Critical couplings of the well sech(r) in four dimensions, from Birman–Schwinger traces

In the continuum in four dimensions, H = −∇² − g v(r) (ħ = 1, mass ½), with v(r) = sech(r). Bound states with ℓ = 0 appear at couplings g₁ < g₂ < …. Bound the first two from the sums Tₙ = Σⱼ gⱼ⁻ⁿ, then repeat for ℓ = 1 and for ℓ = 2.

Bounds are rounded outwards (lower ones down, upper ones up). Percentages come from the printed numbers.

At zero energy the radial function is f, with f″ + 3f′/r = −g v f and f(0) = 1. It decays when the Jost function D(g) = f(∞) vanishes. Expanding f = Σ(−g)ⁿfₙ gives f₀ = 1 and fₙ₊₁(r) = ∫₀^r s v(s) [1 − (s/r)²] fₙ(s) ds/2, and these nested integrals were enclosed with piecewise Taylor polynomials in 0.3 s. With D = Σ(−g)ⁿdₙ:

d₁ = ∫ r v dr/2 ≈ 0.9159656
d₂ ≈ 0.2786506, d₃ ≈ 0.04210186, d₄ ≈ 0.003793773, d₅ ≈ 0.0002267634, d₆ ≈ 9.641746×10⁻⁶

Decimals are shown rounded, and later steps use unrounded values. D is the determinant Π(1 − g/gⱼ) of a positive kernel, so T₁ = d₁, T₂ = d₁T₁ − 2d₂, and so on by Newton's identities:

T₂ ≈ 0.8389930 − 0.5573012 ≈ 0.2816918
T₃ ≈ 0.2580200 − 0.2552344 + 0.1263056 ≈ 0.1290912
T₄ ≈ 0.1182431 − 0.07849358 + 0.03856385 − 0.01517509 ≈ 0.06313828
T₅ ≈ 0.03137975, T₆ ≈ 0.01566541

Positivity means Tₙ^(−1/n) < g₁ < Tₙ₋₁/Tₙ. By Bonferroni's inequalities, the first zero of D cut off at order n is a lower bound for odd n and an upper one for even n. A validated node count gives 1.999404 < g₁ < 1.999405, and brackets give each printed bound's relative error, from the middle of that interval.

n | Tₙ^(−1/n) | Tₙ₋₁/Tₙ | zero at order n
1 | 1.09 (45%) | none | 1.09 (45%)
2 | 1.88 (6.0%) | 3.26 (63%) | none
3 | 1.978 (1.1%) | 2.19 (9.5%) | 1.82 (9.0%)
4 | 1.9949 (0.23%) | 2.045 (2.3%) | 2.037 (1.9%)
5 | 1.9983 (0.055%) | 2.013 (0.68%) | 1.9965 (0.15%)
6 | 1.99913 (0.014%) | 2.0032 (0.19%) | 1.99959 (0.0093%)

Four traces also define a 2×2 Ritz problem, (T₁ − gT₂)(T₃ − gT₄) = (T₂ − gT₃)², or g² − 19.15133g + 34.69490 = 0. Its roots G₁ ≈ 2.02593 and G₂ ≈ 17.125 give g₁ ≤ 2.026, 1.7 times closer than T₃/T₄, and g₂ ≤ 17.2. Taking G₂⁻⁴ ≈ 0.0000116 out of T₄ raises that trace's bound from 1.994926 to g₁ ≥ 1.995017, which removes 2.0% of its error. Taking G₁⁻² ≈ 0.24364 out of T₂ gives g₂ ≥ 5.12, which is 22% below the node count's g₂ ≈ 6.5778.

For ℓ = 1, the kernel is [1 − (s/r)⁴]/4:
d₁ = ∫ r v dr/4 ≈ 0.4579828
d₂ ≈ 0.08498071, d₃ ≈ 0.008789344, d₄ ≈ 0.0005839850
T₂ ≈ 0.20974824 − 0.16996142 ≈ 0.03978682
T₃ ≈ 0.018221680 − 0.038919704 + 0.026368031 ≈ 0.005670007
T₄ ≈ 0.0025967655 − 0.0033811123 + 0.0040253681 − 0.0023359399 ≈ 0.0009050814
Then g² − 48.92612g + 262.5450 = 0, so 5.765 ≤ g₁ ≤ 6.14 and, from T₃, 9.0 ≤ g₂ ≤ 42.8.

For ℓ = 2, the kernel is [1 − (s/r)⁶]/6:
d₁ = ∫ r v dr/6 ≈ 0.3053219
d₂ ≈ 0.04052906, d₃ ≈ 0.003160662, d₄ ≈ 0.0001648156
T₂ ≈ 0.09322144 − 0.08105811 ≈ 0.01216333
T₃ ≈ 0.0037137308 − 0.0123744067 + 0.0094819862 ≈ 0.0008213103
T₄ ≈ 0.000250763990 − 0.000492968302 + 0.000965019234 − 0.000659262447 ≈ 0.00006355248
Then g² − 95.61415g + 1044.264 = 0, so 11.20 ≤ g₁ ≤ 12.6 and, from T₃, 14.6 ≤ g₂ ≤ 83.1.

In these two cases node counts give g₁ ≈ 5.8433 and 11.553, and g₂ ≈ 12.430 and 20.144, so g₂/g₁ goes from 3.29 to 2.13 and 1.74. Bargmann's 1/T₁ now falls short of g₁ by 63% and 72%, and T₂^(−1/2) by 14% and 22%. These intervals don't order the second ℓ = 0 level and the first ℓ = 2 level, which the node count puts at g ≈ 6.5778 and 11.553.